Temple's inequality by Wick ordering in two dimensions

(a) A particle in two dimensions has H = −∇² + V with V = x⁴ − 2x³y + 2x²y² + y⁴/10 + y² (ħ²/2m = 1). E₀ is its lowest energy. Enclose E₀ from the mean and variance of H in a Gaussian.
(b) As in (a), with V = x⁴ − 2x³y + 2x²y² + y⁴/10 + 4y².

Bounds are rounded outwards (lower ones down, upper ones up), and energy variances are rounded up. Gaps and percentages come from the rounded numbers as printed.

(a) The ground state is unchanged by every reversal of coordinates that keeps V; let E₁ be the next such level. With V₀ = 16x²/9 + 16y²/9,
  V − V₀ = (x² − xy + y²/6 − 8/9)² + (13/180)(30xy/13 + y² − 10/3)² + (11/39)(xy − 13/11)² − 590/297
V₀'s first such excited state is the one that grows as x² times its Gaussian, at 4/3 + 4/3 + 8/3 + 8/3 = 8, so E₁ ≥ 8 − 590/297 > 6 = ρ. If E₁ ≥ ρ, then (H − E₀)(H − ρ) ≥ 0, so a state of mean energy η < ρ and variance σ² gives Temple's bounds η − σ²/(ρ − η) ≤ E₀ ≤ η.

If a Gaussian φ² gives x the variance α, the Wick powers :x²: = x² − α, :x³: = x³ − 3αx and :x⁴: = x⁴ − 6αx² + 3α² are orthogonal, with ⟨(:xⁿ:)²⟩ = n!αⁿ. Mixed powers are their products. In them, the constant term of Hφ/φ is η and the rest gives σ².

Take φ = e^(−x² − y²/2), with variances (1/4, 1/2). Then
  Hφ/φ = x⁴ − 2x³y + 2x²y² + y⁴/10 − 4x² + 3
    = :x⁴: − 2:x³y: + 2:x²y²: + (1/10):y⁴: − (3/2):x²: − (3/2):xy: + (4/5):y²: + 201/80
  σ² = (3/32) + 2²(3/64) + 2²(1/16) + (1/10)²(3/2) + (3/2)²(1/8) + (3/2)²(1/8) + (4/5)²(1/2) ≤ 1.43
with 22% of that from :y²:. So η = 201/80 and E₀ ≥ 201/80 − 1.43/(6 − 201/80) = 46927/22320 > 2.102.

Take φ = e^(−x² − 3y²/4), with variances (1/4, 1/3). Then
  Hφ/φ = x⁴ − 2x³y + 2x²y² + y⁴/10 − 4x² − 5y²/4 + 7/2
    = :x⁴: − 2:x³y: + 2:x²y²: + (1/10):y⁴: − (11/6):x²: − (3/2):xy: − (11/20):y²: + 593/240
  σ² = (3/32) + 2²(1/32) + 2²(1/36) + (1/10)²(8/27) + (11/6)²(1/8) + (3/2)²(1/12) + (11/20)²(2/9) ≤ 1.01
with 42% of that from :x²:. So η = 593/240 and E₀ ≥ 593/240 − 1.01/(6 − 593/240) = 88819/40656 > 2.184.

So 2.184 ≤ E₀ ≤ 2.471, a gap of 12% of the zero-point energy. Numerically (uncertified) E₀ ≈ 2.3225. On the same scale the lower bounds 2.102 and 2.184 miss it by 9.5% and 6.0%, and the upper bounds 2.513 and 2.471 by 8.2% and 6.4%.

(b) With V₀ = 9x²/4 + 9y²/4,
  V − V₀ = (x² − xy − 11/8)² + (1/10)(y² − 5/4)² + (xy − 3/8)² + (1/2)(x − 2y)² − 35/16
V₀'s first such excited state is the one that grows as x² times its Gaussian, at 3/2 + 3/2 + 3 + 3 = 9, so E₁ ≥ 9 − 35/16 > 34/5 = ρ.

Take φ = e^(−x² − y²), with variances (1/4, 1/4). Then
  Hφ/φ = x⁴ − 2x³y + 2x²y² + y⁴/10 − 4x² + 4
    = :x⁴: − 2:x³y: + 2:x²y²: + (1/10):y⁴: − 2:x²: − (3/2):xy: + (13/20):y²: + 533/160
  σ² = (3/32) + 2²(3/128) + 2²(1/64) + (1/10)²(3/32) + 2²(1/8) + (3/2)²(1/16) + (13/20)²(1/8) ≤ 0.945
with 53% of that from :x²:. So η = 533/160 and E₀ ≥ 533/160 − 0.945/(34/5 − 533/160) = 90541/29600 > 3.058.

So 3.058 ≤ E₀ ≤ 3.332, a gap of 8.6% of the zero-point energy. Numerically (uncertified) E₀ ≈ 3.2002. On the same scale the lower bound misses it by 4.4%, and the upper by 4.1%.